Closed-walk bounds for the Γ-matrix Kitaev model on a bond-depleted kagome lattice, K = (3, 3, 2, 1)

Spins 3/2, each with five anticommuting Hermitian matrices Γ that square to 1, sit on an infinite kagome lattice with 1/9 of its bonds removed. Its 2D cell has nine sites (A1, A2, B, C1, C2, D1 to D4), and D3(0,1) is D3 shifted by (0,1) cells. Each cell's 16 bonds form four symmetry classes:
class 1, K₁ = 3: A1–D2, A1–D4, A2–D1, A2–D3(0,1) (making three-site paths)
class 2, K₂ = 3: B–D1, B–D2(−1,0), B–D3, B–D4(−1,1) (making four-arm stars)
class 3, K₃ = 2: A1–C1, A1–C2, A2–C1(0,1), A2–C2 (making chains)
class 4, K₄ = 1: C1–D3, C1–D4, C2–D1, C2–D2 (making three-site paths)
A site uses a different Γ for each of its bonds in H = Σ K ΓᵢΓⱼ. Bound the ground-state energy per site, e, without assuming a flux sector.

Bounds are rounded outwards (lower ones down, upper ones up). Gaps come from the printed bounds.

Kitaev's mapping turns H into free Majorana fermions with conserved bond signs uᵢⱼ = −uⱼᵢ = ±1. For the best signs, e = −⟨|ε|⟩/2, averaged over the eigenvalues ε of Mᵢⱼ = iKuᵢⱼ. Row sums show |ε| ≤ 12. The moments μₙ = ⟨εⁿ⟩ count closed walks, and odd loops cancel against their reverses. Let w₁, w₂, w₃, w₄, w₅, w₆ be the mean product of iu around these loops, from −1 (π flux) to 1:
w₁: A1–C1–D3–B–D1–C2, two hexagons a cell
w₂: A1–D2–B(1,0)–D3(1,0)–A2(1,−1)–D1(1,−1)–B(1,−1)–D4, one octagon a cell
w₃: A1–C1–A2(0,−1)–D3–B–D1–A2–C2, two octagons a cell
w₄: A1–C2–A2–D1–B–D3–C1–D4, four octagons a cell
w₅: A1–C1–D3–B–D1–A2–C2–D2, four octagons a cell
w₆: A1–D2–C2–D1–B–D3–C1–D4, two octagons a cell
With ΣK² = 26 at A1, 36 at B, 10 at C1 and 19 at D1,
  μ₂ = 184/9
  μ₄ = 2384/3
  μ₆ = 321040/9 + 96w₁
  μ₈ = 15506896/9 + 11776w₁ + 11664w₂ + 4608w₃ + 2304w₄ + 2304w₅ + 288w₆
  μ₁₀ = 86828656 + 1019040w₁ + 1866240w₂ + 679680w₃ + 328320w₄ + 328320w₅ + 39600w₆ + 64800v
where −1 ≤ v ≤ 1 averages the ten further loops a cell that 10 steps can trace.

Cauchy–Schwarz gives e ≥ −√μ₂/2 ≥ −2.2608. An even polynomial that touches t = |ε| from above at 5/2 and 7 uses more:
  527975 + 119751t² − 2048t⁴ + 16t⁶ − 480130t = (2t − 5)²(t − 7)²(431 + 76t + 4t²) ≥ 0.
Averaging gives 480130⟨|ε|⟩ ≤ 17275303/9 + 1536w₁, which is at most 17289127/9, at w₁ = 1. So e ≥ −17289127/8642340 > −2.0006.

For a trial sector, take u = 1 along each bond as listed, but −1 on A1–D4, A2–D3(0,1), A1(1,0)–C1(1,0) and C1(1,0)–D3(1,0), repeated by (2,−1) and (0,1). Then w₁ = 1, w₂ = −1, w₃ = −1, w₄ = −1, w₅ = −1 and w₆ = −1, and this sector has μ₄ = 2384/3 and μ₆ = 321904/9. Hölder's inequality gives e ≤ −√(μ₂³/μ₄)/2 ≤ −1.6396, and polynomials under |ε| of degree 8, 12, 16 and 60 give −1.7946, −1.8272, −1.8457 and −1.8973. An uncertified band sum is −1.8990.

Any even polynomial above |ε| on [0, 12] bounds e from below once every loop is given its worst flux. A linear program picks one of each degree, and Sturm's theorem checks it. The last two columns describe the uncertified optimum, and like the gap they use the loop relations.
degree | loop types | e ≥ | with loop relations | relative gap to −1.8973 | touches at t | w₁, w₂, w₃, w₄
2 | 0 | −2.2608 | −2.2608 | 19% | 4.5 | –
4 | 0 | −2.1797 | −2.1797 | 15% | 4.2, 12.0 | –
6 | 1 | −1.9988 | −1.9988 | 5.3% | 2.4, 6.8 | 1
8 | 6 | −1.9893 | −1.9893 | 4.8% | 2.3, 6.7, 12.0 | 1, −1, −1, −1
10 | 11 | −1.9382 | −1.9372 | 2.1% | 1.5, 4.9, 7.2 | 1, −0.55, −1, −1
12 | 30 | −1.9364 | −1.9332 | 1.9% | 1.4, 4.7, 7.1, 12.0 | 1, −0.75, −1, −1
14 | 100 | −1.9230 | −1.9137 | 0.86% | 1.1, 4.1, 6.1, 7.3 | 1, −0.29, −1, −1
16 | 329 | −1.9230 | −1.9120 | 0.77% | 1.1, 4.0, 6.0, 7.3 | 1, −0.27, −1, −1
The 6024 loop relations at degree 16 are among the linear inequalities that follow when two loops' signs fix that of a third.

The best lower bound is the table's entry for degree 16 with loop relations, from a separate polynomial that isn't printed. So −1.9120 ≤ e ≤ −1.8973. The 0.0147 between the bounds is too wide for this energy argument to fix the sign of w₁, w₂ or w₃. Only w₁, w₂ and w₃ were tested in this way.